Sum-rule bounds on the polarizability of HCAs

HCAs is linear, in the order H–C–As along z. It has C–H = 1.09 Å and C–As = 1.65 Å. Ĥ is the Coulomb Hamiltonian of 8 electrons (32 more are frozen) in 8 orbitals: 9σ² 10σ² 4π⁴ of Hartree–Fock (RHF) in aug-cc-pVDZ, and the 4 virtual combinations spanning their coupled response to an electric field along z. Its rounded integrals define a finite-basis problem, not the continuum one. Energies are in Eh, with totals counted from E(RHF) = −2272.549 Eh. The Fock levels are 9σ −0.723 (45% on C), 10σ −0.482 (75% on As), 4π −0.363 (51% on As), v₁ 0.066, v₂ 0.185 and v₃ 0.322. Percentages are uncertified weights of orbitals on atoms and, below, of vectors in excitations i → a of the RHF determinant (only the largest are listed).

ψ is the lowest of 492 ¹A₁ states (in C₂v). An excited state n, at ω above it, has strength s = |⟨n|Z|ψ⟩|², where Z sums the electrons' coordinates. Bound α_zz = 2Σs/ω in atomic units, from the sums m_k = Σsωᵏ, which are expectation values in ψ, and a sharp floor under ω. Bounds are rounded outwards. Widths are taken from the printed bounds; other table entries, intermediate steps and diagnostics use unrounded values.

Z takes ψ into 491 excited ¹A₁ states, as 57% 4π → v₁, 28% 10σ → v₂ and 6.2% 9σ → v₃. The lowest (97% 4π → v₁) has ω ≥ Δ = 0.202. Both ψ and Δ come from an untimed diagonalization, and are then verified. The sums are m₀ = 10.2703, m₁ = 4.08460, m₂ = 1.72769 and m₃ = 0.807530. Putting every ω at Δ gives Unsöld's α_zz ≤ 2m₀/Δ = 20.541/0.202 ≈ 102. The mean is a₁ = m₁/m₀ = 0.39771, so by convexity α_zz ≥ 20.541/0.39771 ≈ 51.6. With the variance b₁² = m₂/m₀ − a₁² ≈ 0.01005, the worst case is a 2×2 matrix with elements a₁, b₁ and a* that has one level at Δ. That needs a* = 0.202 + 0.01005/(0.39771 − 0.202) ≈ 0.253, so α_zz ≤ 20.541/(0.39771 − 0.01005/0.2533) ≈ 57.4. From m₃ the true element is a₂ ≈ 0.7690, and 20.541/(0.39771 − 0.01005/0.7690) ≈ 53.4 is a lower bound again. In general the sums through m_2k fix k Lanczos steps, and α_zz = 2m₀/(a₁ − b₁²/(a₂ − b₂²/…)). As the derivatives of 1/ω alternate in sign, this is too low when cut off after a_k (Gauss), and too high when closed by the a* that puts a pole at Δ (Radau):
k | a_k | b_k | a* | α_zz ≥ | ≤ | width/middle
1 | 0.3977 | 0.1002 | 0.2533 | 51.6 | 57.4 | 11%
2 | 0.7690 | 0.3785 | 0.4798 | 53.4 | 54.6 | 2.2%
3 | 1.273 | 0.6665 | 0.7621 | 53.71 | 54.09 | 0.71%
4 | 1.840 | 0.8323 | 0.8444 | 53.80 | 53.93 | 0.24%
5 | 2.008 | 0.8750 | 0.8598 | 53.833 | 53.874 | 0.076%
6 | 2.328 | 0.9334 | 0.7954 | 53.841 | 53.853 | 0.022%

The 6 steps take 2 ms. At k = 2, Gauss puts the rounded strengths 9.65 at 0.372 and 0.62 at 0.794, and Radau 0.86 at 0.202, 9.24 at 0.404 and 0.17 at 1.040. The uncertified spectrum's main lines are 4.53 at 0.324 (87% 4π → v₁), 5.12 at 0.427 (87% 10σ → v₂) and 0.184 at 0.626 (44% 10σ 4π → v₁ v₂). Radau's pole at Δ gives 16% of its bound, but that level is dark. The upper side has 62% of the unrounded slack. The oscillator strengths sum to 2m₁ = 8.17, against 8 active electrons.

For comparison, coupled Hartree–Fock with all electrons and all of aug-cc-pVDZ gives α_zz = 56.9 (uncertified). At a frequency ν < 0.202, 2/ω becomes 1/(ω − ν) + 1/(ω + ν). At k = 6, the ν² coefficient of α_zz lies in [403.1, 406.0], and α_zz(ν) in:
ν | k = 1 | k = 2 | k = 6
0.061 | [52.8, 60.2] | [54.8, 56.6] | [55.387, 55.413]
0.12 | [56.8, 71.7] | [59.4, 63.7] | [60.41, 60.55]
0.18 | [64.9, 145.8] | [69.2, 98.9] | [71.6, 73.5]

Changing C–H from 1.09 Å, with new orbitals:
C–H | Δ | m₀ | a₁ | b₁ | α_zz at k = 1 | at k = 6
0.90 Å | 0.206 | 9.543 | 0.4092 | 0.131 | [46.6, 54.6] | [49.584, 49.597]
1.30 Å | 0.198 | 11.07 | 0.3767 | 0.0711 | [58.7, 62.5] | [60.0891, 60.0977]
1.50 Å | 0.195 | 11.81 | 0.3548 | 0.0600 | [66.5, 69.9] | [67.6215, 67.6255]

So α_zz rises at each step from 0.90 Å to 1.50 Å.